Quantum free energy of a tilted sextic well at T = 1

With ħ and Boltzmann's constant 1, H = p²/2 + V on the whole line, and V = x⁶ − x² + x. Bound F = −T ln Z, where Z = tr e^(−H/T).

Bounds are rounded outwards (lower ones down, upper ones up), and the gaps between them come from the printed numbers, unless stated otherwise.

Take a Gaussian state centred at −1/4 with variances 1/4 in x and 7/5 in p. By Wick, ⟨x⁶⟩ ≈ 0.425049 and ⟨x²⟩ ≈ 0.3125, so ⟨H⟩ ≈ 0.700000 + 0.425049 − 0.312500 − 0.250000 ≈ 0.562549. The variances' product is (n + ½)² = 7/20, and that Bose occupation n gives the entropy S = (n + 1)ln(n + 1) − n ln n ≈ 0.314646. Any state has ⟨H⟩ − TS ≥ F (Gibbs–Bogoliubov), so F ≤ 0.2480.

Oscillator states |n⟩ of frequency 5/2 about −1/4 have ⟨H⟩ ≈ 0.16n³ + 0.46500n² + 1.4184n + 0.35696, whose lowest values are 0.357, 2.400, 6.334, 13.117, 23.711. By Peierls's inequality their Boltzmann factors sum to at most Z, so all those with n ≤ 39 together give F ≤ 0.2329.

From below, V = (23/25)x² + x − 128/125 + P with P = (x² + 8/5)(x² − 4/5)² ≥ 0. Dropping P lowers every level, and leaves a harmonic well with floor −1.29574 at −25/46 and ω² = 46/25. The floor plus T ln(2 sinh(ω/2T)), about −1.29574 + 0.38041, gives F ≥ −0.9154.

Golden–Thompson, tr e^(A+B) ≤ tr e^A e^B, puts F above its classical value: Z ≤ √(T/2π) ∫e^(−V/T). The first factor is 0.39894, and interval arithmetic puts the integral at most 3.3343, so F ≥ −0.2854. Keeping ω²(x + 1/3)²/2 with the kinetic energy, for ω = 5/3, Mehler's kernel gives Z ≤ √(ω/(2π sinh(ω/T))) ∫exp((κ(x + 1/3)² − V)/T) with κ = ω²/2 − Tω tanh(ω/2T) ≈ 0.2518. The first factor is 0.32235, and with κ unrounded the integral is at most 3.6564, so F ≥ −0.1644.

Jensen's inequality for paths about their centroid (Feynman–Hibbs) smears V with variance 1/(12T) = 1/12 into x⁶ + (5/4)x⁴ − (11/16)x² + x − 43/576. The same formula then bounds Z from below, with an integral of at least 2.2593, so F ≤ 0.1039. Binding paths to their centroid with frequency ω = 3 (Feynman–Kleinert) cuts the variance to v = (T/ω²)(u coth u − 1) ≈ 0.073021, where u = ω/2T, and adds T ln(sinh u/u) − ω²v/2 ≈ 0.02172. The potential is then about x⁶ + 1.095x⁴ − 0.7601x² + x − 0.04546. Unrounded, it gives an integral of at least 2.3129, so F ≤ 0.0805.

Another split, picked for its gap in a larger basis, is V = (22/3)x² + x − 250/27 + P with P = (x² + 10/3)(x² − 5/3)². Now keep P, and let Π project on the harmonic well's lowest states. The levels of ΠHΠ bound F from above. Replacing P by the smaller PΠ(ΠPΠ)⁻¹ΠP (Bazley–Fox) bounds it from below, and changes only finitely many harmonic levels, so the rest sum exactly. Gaps are relative to the estimated mean energy above V's minimum, Δ ≈ 1.71.
states | F ≥ | F ≤ | gap/Δ | time
2 | −0.968 | 0.595 | 91% | <0.01 s
4 | 0.028 | 0.083 | 3.2% | <0.01 s
6 | 0.037 | 0.060 | 1.3% | <0.01 s
8 | 0.0433 | 0.0459 | 0.15% | <0.01 s
12 | 0.04393 | 0.04413 | 0.012% | <0.01 s
16 | 0.043988 | 0.044009 | 0.0012% | <0.01 s
24 | 0.0439936 | 0.0439939 | 1.8×10⁻⁵% | <0.01 s
With 8 states the first levels lie in [0.208, 0.211], [1.997, 2.002], [4.62, 4.67], [7.96, 8.02], [11.69, 12.40]. With the first split, 12 states would leave an unrounded gap of 1.6% of Δ. That split's harmonic bound beats the first row's lower bound.

These are the bounds on F over a range of temperatures, with each simple method's parameters chosen anew.
T | harmonic: F ≥ | classical: F ≥ | Mehler: F ≥ | 24 states | Gaussian: F ≤ | Peierls: F ≤ | Hibbs: F ≤ | Kleinert: F ≤
4 | −4.857 | −3.105 | −3.033 | [−2.932, −2.931] | −2.318 | −2.570 | −2.925 | −2.927
2 | −1.925 | −0.889 | −0.800 | [−0.658, −0.657] | −0.314 | −0.403 | −0.638 | −0.644
1 | −0.916 | −0.286 | −0.165 | [0.043, 0.044] | 0.248 | 0.233 | 0.104 | 0.081
1/2 | −0.652 | −0.308 | −0.116 | [0.195, 0.196] | 0.336 | 0.336 | 0.369 | 0.273
1/4 | −0.612 | −0.543 | −0.238 | [0.208, 0.209] | 0.339 | 0.339 | 0.789 | 0.321